Weighted cluster bounds for the Hubbard model on the checkerboard lattice at n = 5/6

Spin-½ electrons move on an infinite two-dimensional lattice with sites A and B in each cell. Each cell's bonds, with the far end's cell offset in brackets, are of two types:
  α (sides): A–B, A–B(1,0), B–A(0,1), A–B(1,−1), with t = 1
  β (diagonals): A–A(1,0), B–B(0,1), with t = 0.25
Each site has six bonds.

  H = −Σ_bonds t T_ij + Σ_sites U d_i,

with T_ij = Σ_σ (c†_iσ c_jσ + h.c.), n_i = n_i↑ + n_i↓ and d_i = n_i↑ n_i↓. Here U = 16. There are n = 5/6 electrons per site, or 5/3 per cell, and e is the ground-state energy per site. How well do clusters of 2 to 8 sites, and stars, bound e from below?

Bounds are rounded outwards (lower ones down, upper ones up), and levels are rounded down unless marked “about”. Unless stated otherwise, gaps and percentages come from the printed numbers.

Single bonds. Sharing each site's terms equally among its bonds writes H as a sum of two-site operators h.
  α, 4 per cell: h = −T_12 + (8/3)(d_1 + d_2). Its covalent and even ionic singlets form [[0, −2], [−2, 8/3]]. With N = 0 to 4 electrons the lowest levels are 0, −1, 4/3 − (2/3)√13 ≥ −1.0704, 5/3 and 16/3.
  β, 2 per cell: h = −0.25 T_12 + (8/3)(d_1 + d_2). Its covalent and even ionic singlets form [[0, −0.5], [−0.5, 8/3]]. The levels are 0, −0.25, 4/3 − (1/6)√73 ≥ −0.0907, 29/12 and 16/3.
The minima add, so e ≥ [4 × (−1.0704) + 2 × (−0.25)]/2 = −2.3908.

Stars. Give each site its own terms, with μ = 2.5, and half of each of its bonds. Its neighbours then enter through a single orbital 2, with hopping ½√(Σt²).
  Σt² = 4 × 1² + 2 × 0.25², so h = −√1.03125 T_12 + 16 d_1 − 2.5 n_1, with lowest levels 0, −1.25 − 0.125√166 ≥ −2.8606, −3.2744, 4.25 − 0.125√2982 ≥ −2.5760 and 11 for N = 0 to 4.
So e ≥ [2 × (−3.2744) + 2.5 × 5/3]/2 ≥ −1.1911.

Upper bounds come from trial states. Uncorrelated sites, filled at random so as to minimize just the on-site terms, have energy 0. A Hartree–Fock state in a doubled cell (local spins up to 0.48, a net spin of 0.17 per site, densities that differ by up to 0.33 on equivalent sites) gives e ≤ −0.5079. Separate strips holding 7/9 of the bonds, in matrix-product states of bond dimension 120, give e ≤ −0.6116. A gap is the distance from a lower bound to −0.6116, relative to the energy 0.6116 gained over the uncorrelated sites.

Anderson's clusters. Averaging a ground state over the lattice's symmetries keeps its energy and gives equivalent terms equal means. All sites are equivalent. So if a cluster operator h has the same total coefficient, for each type of term, as one cell of H − μ Σ n_i, then 2e − (5/3)μ = ⟨h⟩, which is at least the lowest level λ of h over all sectors of particle number and Sᶻ. Each bound has its own best μ, and a cluster's means refer to a mixture of the lowest states of h with the right density. The table gives the lower bound on e when each total is shared equally, and when the shares are optimized. Sites are named by position, so B10 is site B of cell (1,0).
row | sites | shape | bonds | largest sector | equal weights | optimized | gap | seconds
(a) | A01 B10 A11 | triangle | 2α 1β | 9 | −1.5675 | −1.5442 | 152% | <0.1
(b) | A01 B10 A11 B11 | complete graph | 4α 2β | 36 | −1.0470 | −1.0470 | 71% | <0.1
(c) | A01 B01 B10 A11 B11 | four triangles, one dangling site | 5α 2β | 100 | −1.0869 | −1.0228 | 67% | 0.2
(d) | A01 B01 A02 B10 A11 B11 | four triangles, 4-ring | 7α 2β | 400 | −1.0008 | −0.9468 | 55% | 0.4
(e) | A01 A02 B10 A11 B11 A12 | five triangles | 6α 3β | 400 | −1.1261 | −0.9673 | 58% | 0.5
(f) | A01 A02 B10 A11 B11 A12 B12 | eight triangles | 8α 4β | 1225 | −0.9985 | −0.9252 | 51% | 1
(g) | A01 B01 A02 B10 A11 B11 A12 B12 | eight triangles, 4-ring | 10α 4β | 4900 | −0.9631 | −0.8867 | 45% | 9
With equal weights (c) and (e) each lose to some smaller cluster. Optimized, (d) with 6 sites beats every equal-weight row.

Number the sites as listed, from 1. Row (a) has bonds α 12 23, β 13. Its optimized weights, at μ = 3.43, round to
  h = −4(T_12 + T_23)/2 − 0.5 T_13 + 17.11(d_1 + d_3)/2 + 14.89 d_2 − 3.98(n_1 + n_3)/2 − 2.88 n_2.
With 0, 1, 2, … electrons the lowest levels are about 0.00, −5.52, −8.805, −8.805, −2.57, 5.14, 18.28. The proved minimum gives e ≥ [−8.8052 + 3.43 × 5/3]/2 ≥ −1.5443. A separate certificate, not shown, has less rounded coefficients, and its own minimum over all particle numbers gives −1.5442.

Row (c) has bonds α 12 13 15 34 45, β 14 35. Its optimized weights, at μ = 2.59, round to
  h = −0.52 T_12 − 1.98(T_13 + T_15)/2 − 1.5(T_34 + T_45)/2 − 0.26 T_14 − 0.24 T_35 + 10.08 d_1 + 2.03 d_2 + 13.91(d_3 + d_5)/2 + 5.98 d_4 − 1.76 n_1 − 0.37 n_2 − 2.17(n_3 + n_5)/2 − 0.88 n_4.
The levels are about 0.00, −3.34, −5.71, −6.26, −6.364, −6.361, −4.66, 0.26, 5.95, 12.68, 21.64. The proved minimum gives e ≥ [−6.3638 + 2.59 × 5/3]/2 ≥ −1.0236. A separate certificate with less rounded coefficients gives −1.0228.

Row (d) has bonds α 12 14 16 23 36 45 56, β 15 46. Its optimized weights, at μ = 2.55, round to
  h = −1.07(T_12 + T_36)/2 − 1.22(T_14 + T_56)/2 − 0.92 T_16 − 0.35 T_23 − 0.44 T_45 − 0.5(T_15 + T_46)/2 + 16.58(d_1 + d_6)/2 + 6.72(d_2 + d_3)/2 + 8.7(d_4 + d_5)/2 − 2.94(n_1 + n_6)/2 − 0.81(n_2 + n_3)/2 − 1.35(n_4 + n_5)/2.
The levels are about 0.00, −2.93, −4.95, −5.70, −6.142, −6.146, −6.140, −3.36, −0.14, 3.39, 7.45, 13.96, 21.80. The proved minimum gives e ≥ [−6.1457 + 2.55 × 5/3]/2 ≥ −0.9479. A separate certificate with less rounded coefficients gives −0.9468.

Row (f) has bonds α 13 15 25 27 34 45 56 67, β 14 26 35 57. In its certificate, at μ = 2.5, h is the sum over rows of the coefficient times the average of the operators.
operators | equal share | mean at equal shares (uncertified) | optimized coefficient, rounded
T_ij on α bonds, total −4:
  T_13, T_27, T_34, T_67 | 1/2 | 0.67 | −1.25
  T_15, T_25, T_45, T_56 | 1/2 | 0.59 | −2.75
T_ij on β bonds, total −0.5:
  T_14, T_26 | 1/2 | −0.09 | −0.22
  T_35, T_57 | 1/2 | 0.61 | −0.28
d_i, total 32:
  d_1, d_2, d_4, d_6 | 4/7 | 0.02 | 15.42
  d_3, d_7 | 2/7 | 0.02 | 5.17
  d_5 | 1/7 | 0.02 | 11.41
n_i, total −5:
  n_1, n_2, n_4, n_6 | 4/7 | 0.88 | −2.22
  n_3, n_7 | 2/7 | 0.82 | −0.74
  n_5 | 1/7 | 0.65 | −2.04
The levels are about 0.00, −2.95, −4.49, −5.32, −5.976, −6.015, −6.019, −5.973, −3.76, −1.51, 1.66, 4.99, 8.31, 12.34, 22.00. The proved minimum gives e ≥ [−6.0190 + 2.5 × 5/3]/2 ≥ −0.9262. A separate certificate with less rounded coefficients gives −0.9252. Equal weights let ⟨T_35⟩ exceed ⟨T_14⟩ by 0.70, and the optimum brings both to about 0.21.

Reweighting (f) gains 0.0733, or 19% of its gap at equal weights. By the unrounded bounds of separate runs, reweighting only n_i gives 38% of that gain, only T_ij gives 25% and only d_i gives under 1%. Reweighting all but n_i gives 30%, all but T_ij gives 52% and all but d_i gives 44%.

The gap 0.3136 of (f) splits among the terms of H by the difference of their uncertified means:
term | coefficient per site | mean in the bound | in the best trial state | part of the gap
T_ij on α bonds | −2 | 0.58432 | 0.36656 | 0.436
T_ij on β bonds | −0.25 | 0.21404 | 0.14838 | 0.016
d_i | 16 | 0.01856 | 0.00991 | −0.138

Result: −0.8867 ≤ e ≤ −0.6116, a gap of 45%. The lower bound comes from row (g), by a separate certificate that is not shown. The best mean-field energy found, −0.5079, is too high by 0.1037 to 0.3788.